Partition function of an Ising spin glass on the truncated tetrahedron

Spins σ = ±1 on sites a to l have H = −ΣJσσ′ over 18 bonds.
J = 1: ab, bc, bg, cd, de, dl, ef, el, fh, hi, ij, jk, kl
J = −1: ac, aj, fg, gh, ik
Bound ln Z at kT = 1.

Bounds are rounded outwards (lower ones down, upper ones up), and the gaps between them come from the printed numbers.

As a trial state, keep only the tree ab, aj, cd, de, dl, ef, fg, gh, hi, ij, kl. Correlations multiply along it, with t = tanh(1) = 0.7616, so the other bonds' J⟨σσ⟩ are: ac via jihgfed, t⁸; bc via ajihgfed, −t⁹; bg via ajih, t⁵; el via d, t²; fh via g, t²; ik via hgfedl, −t⁷; jk via ihgfedl, t⁸. Gibbs–Bogoliubov adds (2t² + t⁵ − t⁷ + 2t⁸ − t⁹)/T to 12 ln 2 + 11 ln cosh(1), so ln Z ≥ 14.497. Retuning the tree's correlations gives 15.238, with gh moving most, to −0.99.

If a random tree contains each bond with probability ρ, then H is the mean of tree models with couplings J/ρ, and convexity bounds ln Z from above. With the two trees
ab, aj, bc, bg, cd, dl, el, fg, gh, ij, kl
ac, bc, cd, de, ef, el, fh, gh, hi, ik, jk
equally likely, ln Z ≤ 12 ln 2 + 7 ln cosh(2) + 4 ln cosh(1) ≤ 19.328. Over all 6,000 spanning trees, ρ is the effective resistance: 17/30 on ab, ac, bc, de, dl, el, fg, fh, gh, ij, ik, jk; 7/10 on aj, bg, cd, ef, hi, kl. That gives 19.125.

Any n sites can hold Σρ ≤ n − 1, and within that limit the best ρ evens out |J|/ρ. The densest part is the whole graph, with Σ|J| = 18 for eleven tree bonds. So ln Z ≤ 12 ln 2 + 11 ln cosh(18/11) ≤ 19.103, whatever the signs.

Splitting Z by the relative signs of some spins merges them into one, which feels the sum of their fields. Each line bounds one branch's ln Z with its own best ρ, after any constant ΣJσσ′/T among the merged spins.
a = b: field g − j; 1 + 11 ln 2 + 9 ln cosh(14/9) + ln cosh(1) ≤ 17.213
a = −b: field −2c − g − j; −1 + 11 ln 2 + ln cosh(2) + 9 ln cosh(5/3) ≤ 17.027
a = b = f: field e + h − j; 1 + 10 ln 2 + 7 ln cosh(11/7) + 2 ln cosh(1) ≤ 15.243
a = b = −f: field −e + 2g − h − j; 1 + 10 ln 2 + 2 ln cosh(2) + 6 ln cosh(5/3) + ln cosh(1) ≤ 17.067
a = −b = f: field −2c + e − 2g + h − j; −1 + 10 ln 2 + 3 ln cosh(2) + 6 ln cosh(11/6) ≤ 16.900
a = −b = −f: field −2c − e − h − j; −1 + 10 ln 2 + ln cosh(2) + 7 ln cosh(12/7) + ln cosh(1) ≤ 15.062
a = b = f = i: field e + 2h − k; 1 + 9 ln 2 + ln cosh(2) + 4 ln cosh(3/2) + 3 ln cosh(1) ≤ 13.2865
a = b = f = −i: field e − 2j + k; 1 + 9 ln 2 + 2 ln cosh(2) + 3 ln cosh(5/3) + 2 ln cosh(1) ≤ 13.7817
a = b = −f = i: field −e + 2g − k; 1 + 9 ln 2 + ln cosh(2) + 4 ln cosh(3/2) + 3 ln cosh(1) ≤ 13.2865
a = b = −f = −i: field −e + 2g − 2h − 2j + k; 1 + 9 ln 2 + 2 ln cosh(5/2) + 2 ln cosh(2) + 3 ln cosh(5/3) + ln cosh(1) ≤ 16.9750
a = −b = f = i: field −2c + e − 2g + 2h − k; −1 + 9 ln 2 + 2 ln cosh(5/2) + ln cosh(2) + 4 ln cosh(7/4) + ln cosh(1) ≤ 14.9707
a = −b = f = −i: field −2c + e − 2g − 2j + k; −1 + 9 ln 2 + 7 ln cosh(2) + ln cosh(1) ≤ 14.9472
a = −b = −f = i: field −2c − e − k; −1 + 9 ln 2 + ln cosh(2) + 4 ln cosh(7/4) + 2 ln cosh(1) ≤ 11.7774
a = −b = −f = −i: field −2c − e − 2h − 2j + k; −1 + 9 ln 2 + 7 ln cosh(2) + ln cosh(1) ≤ 14.9472
The table sums Z over these branches and those of further splits, giving each its own retuned tree for the lower bound. The spins are picked greedily for the upper bound, in an untimed search. Gaps are relative to ln Z − 12 ln 2, which by enumeration is 7.302.
spins merged | ln Z ≥ | ln Z ≤ | gap | time
ab | 15.301 | 17.818 | 34% | 0.1 s
abf | 15.476 | 17.829 | 32% | 0.2 s
abfi | 15.559 | 17.377 | 25% | 0.3 s
abfij | 15.591 | 16.115 | 7.2% | 0.5 s
abfijd | 15.616 | 15.803 | 2.6% | 0.7 s
abfijdl | 15.619 | 15.626 | 0.096% | 0.5 s
abfijdlg | 15.619 | 15.620 | 0.014% | 0.2 s

Of four rings of 3 bonds, abc and ijk are frustrated. Enumeration gives the levels −14 (×2), −12 (×12), −10 (×52), −8 (×144), … and ln Z = 15.620. Bethe's choice ρ = 1 gives 16.126, which the bounds already show to be too high. At other temperatures, without branching, ln Z is bounded as follows.
T | tree ≥ | exact | reweighted ≤
4 | 8.69 | 8.87 | 9.22
2 | 9.98 | 10.45 | 11.65
1/2 | 28.76 | 28.81 | 36.71
1/4 | 56.69 | 56.70 | 72.70